25 + 10 unequal charges on the sphere S⁵ with the long-range repulsion −r

35 classical particles lie on the unit sphere in ℝ⁶: 25 of kind A with charge q = 1 and 10 of kind B with charge q = 10. A pair at chord distance r has the energy qq′ times −r. Enclose the lowest total energy E₀.

Bounds are rounded outwards (lower ones down, upper ones up). Unless stated otherwise, gaps come from the printed bounds, and shares of the gap are rounded so that they add up.

With t = x·y = 1 − r²/2, two unit charges have f(t) = −(2 − 2t)^(1/2). The zonal polynomials of S⁵ are P₁ = t, P₂ = (6t² − 1)/5, P₃ = (8t³ − 3t)/5, P₄ = (80t⁴ − 48t² + 3)/35, … By the addition theorem, Σ_ij z_i z_j P_k(t_ij) ≥ 0 for any weights z.

First take z = q. Then any h = Σ c_k P_k ≤ f with c₁, c₂, … ≥ 0 gives E₀ ≥ [15625c₀ − 1025h(1)]/2, as Σq = 125 and Σq² = 1025. That is the Delsarte–Yudin problem for M = 625/41 ≈ 15.244 equal particles. If their low multipoles vanished, a particle's partners would have Σ t^j = M⟨t^j⟩ − 1, with the uniform average ⟨t^j⟩, that is −1, 1.5407, −1, −0.0473, … The best h of degree m touches f at the nodes t of their Gauss or Radau rule, with weights w, and proves 512.5 Σ w f. The table uses the unrounded t and w.
m | t (w) | f(t) | lower bound
1 | −0.070 (14.24) | −1.463 | −10681
2 | −1 (1.52), 0.041 (12.72) | −2.000, −1.385 | −10589.8
3 | −0.700 (2.94), 0.094 (11.3) | −1.844, −1.346 | −10578.31

A single h touches f at the same t for all pairs, whatever their charges. Instead give pairs of the kinds a and b their own h_ab = c_ab + Σ G_k[a, b] P_k ≤ f. If the matrices G_k are positive semidefinite, each multipole term T_k = ½ Σ_ij q_i q_j G_k[a_i, a_j] P_k(t_ij) is nonnegative, and E is a constant plus Σ_pairs qq′(f − h_ab) + Σ T_k. A certificate of degree 4, checked in interval arithmetic, is
h_AA = −1.381901 + 0.75008 P₁ + 0.18343 P₂ + 0.08698 P₃ + 0.03553 P₄
h_AB = −1.384315 + 0.73385 P₁ + 0.15183 P₂ + 0.04025 P₃ + 0.00056 P₄
h_BB = −1.389081 + 0.71798 P₁ + 0.12568 P₂ + 0.01863 P₃ + 0.00001 P₄
The G_k pass an exact positivity test, with determinants 6.6×10⁻⁶, 1.1×10⁻⁶, 3.7×10⁻⁷, 4.2×10⁻⁸. The constant is qq′c_ab for each pair, less ½q² Σ_k G_k[a, a] for each particle:
E₀ ≥ 300 × (−1.381901) + 2500 × (−1.384315) + 4500 × (−1.389081) − 12.5 × 1.05602 − 500 × 0.8623 = −10570.57255.

Semidefinite programs give the best certificates. The middle columns are the dual optimum's nearest shell with at least 0.05 partners, as t (partners), and are uncertified.
degree | A around A | A around B | B around B | lower bound | seconds
1 | 0.052 (24) | −0.023 (25) | −0.104 (9) | −10678 | 0.07
2 | 0.255 (22.28) | 0.122 (21.15) | −0.025 (8.34) | −10586.6 | 0.1
4 | 0.624 (13.54) | 0.19 (16.34) | −0.006 (8.23) | −10570.55 | 0.2
5 | 0.656 (12.56) | 0.201 (14.59) | 0.0005 (8.19) | −10569.65 | 0.2
9 | 0.675 (10.74) | 0.206 (14.78) | 0 (8.15) | −10569.50 | 0.2
16 | 0.675 (10.74) | 0.207 (14.79) | −3×10⁻⁵ (8.15) | −10569.50 | 0.6

The best of 800 numerical descents has its nearest pairs in these ranges (up to four in a row).
pairs | t (partners) | energy of all such pairs
A around A | 0.8 to 0.66 (6.56), 0.6 (0.48), 0.53 to 0.4 (2.4), 0.25 to 0.15 (2.08) | −409.506
A around B | 0.33 to 0.17 (14.3), −0.2 to −0.33 (8.9), −0.56 (0.2), −0.65 to −0.68 (1.6) | −3497.886
B around B | 0.003 to −0.06 (8), −0.89 (0.4), −1 (0.6) | −6660.962
So −10569.50 ≤ E₀ ≤ −10568.35. Relative to the correlation energy (the 496.7 saved over random positions), the gap is 2.0% with a single h of degree 3, and with matrices 22% at degree 1, 3.7% at 2, 0.44% at 4, 0.26% at 5, 0.23% at 9 and 0.23% at 16.

From unrounded values, the last gap comes from f − h on AB pairs (20%), T₄ (19%), T₅ (19%), f − h on AA pairs (12%) and other terms, each no larger (30% in all). In the degree-16 certificate, the top eigenvectors of G₁, G₂, …, times the charges, weight a B 9.76, 8.08, 4.15, −0.04, −1.84 times as much as an A, against the charge ratio 10.